Bound states of a waveguide link with two leads

· · · · · · · A ·
· · · · · · B C D
· E · F · G H I ·
· J K L M N · · ·
← O · P · Q · · ·
· · · · · R → · ·

The lettered columns are 2, 3, 2, 3, 2, 3, 3 and 2 wide, and the rows, from the top, 3, 2, 2, 2, 2 and 3 high. Each arrow continues its row or column to infinity. With hard walls, bound the eigenvalues λₙ of −∇² below the continuum.

Bounds are rounded outwards (lower ones down, upper ones up). Gaps and binding energies come from the printed numbers.

The leads are 2 and 3 wide, so the continuum's edge is π²/9 = 1.096623. Hersch's method gives each shared border its own number p, and adds p∫ψ² over that border to the energy on one side and −p∫ψ² on the other, which changes nothing in total. Each piece then separates into intervals with these Robin coefficients at their ends (∞ at walls), and λ₁ is at least the lowest piece's level. The table gives each interval's two coefficients and its ground state, with rounded constants and coordinates measured within the piece, and adds up the exact levels, each rounded down.

piece | x ends: ground state | y ends: ground state | level ≥
A | (∞, ∞): sin(πx/3) | (−0.67, ∞): sinh(0.642(3−y)) | 1.096 − 0.413 = 0.683
B | (∞, −0.28): sin(0.227x) | (0.01, ∞): sin(0.792(2−y)) | 0.051 + 0.626 = 0.677
C | (0.28, 1.35): sin(0.551(3−x) + 0.39) | (0.26, 0.67): cos(0.614y − 0.40) | 0.303 + 0.377 = 0.680
D | (−1.35, ∞): sinh(1.34(2−x)) | (∞, ∞): sin(πy/2) | −1.789 + 2.467 = 0.678
E | (∞, ∞): sin(πx/2) | (−1.35, ∞): sinh(1.34(2−y)) | 2.467 − 1.789 = 0.678
F | (∞, ∞): sin(πx/2) | (−1.35, ∞): sinh(1.34(2−y)) | 2.467 − 1.789 = 0.678
G | (∞, −0.83): sinh(0.752x) | (0.88, ∞): sin(1.12(2−y)) | −0.566 + 1.251 = 0.685
H | (0.83, −0.13): sin(0.269x + 0.31) | (∞, −0.01): sin(0.779y) | 0.072 + 0.606 = 0.678
I | (0.13, ∞): sin(0.595(3−x)) | (∞, −0.26): sin(0.572y) | 0.354 + 0.327 = 0.681
J | (∞, −0.57): sinh(0.329x) | (0.93, 1.35): sin(0.895(2−y) + 0.59) | −0.108 + 0.800 = 0.692
K | (0.57, −1.33): cosh(1.33x + 0.46) | (∞, ∞): sin(πy/2) | −1.770 + 2.467 = 0.697
L | (1.33, −0.55): sinh(0.479x + 0.38) | (1.35, 1.35): cos(0.955y − 0.96) | −0.230 + 0.912 = 0.682
M | (0.55, −1.33): cosh(1.33x + 0.44) | (∞, ∞): sin(πy/2) | −1.770 + 2.467 = 0.697
N | (1.33, ∞): sin(1.20(2−x)) | (1.33, −0.88): sinh(0.869y + 0.78) | 1.447 − 0.755 = 0.692
O | (1.34, ∞): sin(1.20(2−x)) | (∞, −0.93): sinh(0.876y) | 1.451 − 0.767 = 0.684
P | (∞, ∞): sin(πx/2) | (∞, −1.35): sinh(1.34y) | 2.467 − 1.789 = 0.678
Q | (∞, ∞): sin(πx/2) | (0.68, −1.33): cosh(1.33y + 0.56) | 2.467 − 1.780 = 0.687
R | (∞, 0.64): sin(1.06x) | (∞, −0.68): sinh(0.654y) | 1.118 − 0.428 = 0.690

The lead at O, with p = −1.34, has π²/4 − 1.34² ≥ 0.671 and the lead at R, with p = −0.64, has π²/9 − 0.64² ≥ 0.687. So λ₁ ≥ 0.671.

Cutting off a lead 1.5 widths down with a Robin wall of coefficient κ leaves a tail that costs at least its threshold minus κ². So λₙ is at least the smaller of that and the cut region's n-th level, which finite elements bound by Lehmann–Goerisch. The same functions, with tails that decay at the rate κ, give upper bounds. Binding is the edge minus the upper bound.

n | widest lead's κ | lower | upper | binding/edge | gap/binding
1 | 0.596 | 0.741236 | 0.741245 | 32.4% | 0.0025%

Neumann cuts at the arrows' tails (Robin ones in narrower leads) leave level 2 at or above 1.298, so exactly one level lies below the edge. The maps give the trial probabilities in percent (uncertified).

n = 1, with under 1% in the leads:
 ·  ·  ·  ·  ·  ·  6  ·
 ·  ·  ·  ·  · 17 41  1
<1  · <1  · <1 15 20  ·
<1 <1 <1 <1 <1  ·  ·  ·
<1  · <1  · <1  ·  ·  ·
 ·  ·  ·  · <1  ·  ·  ·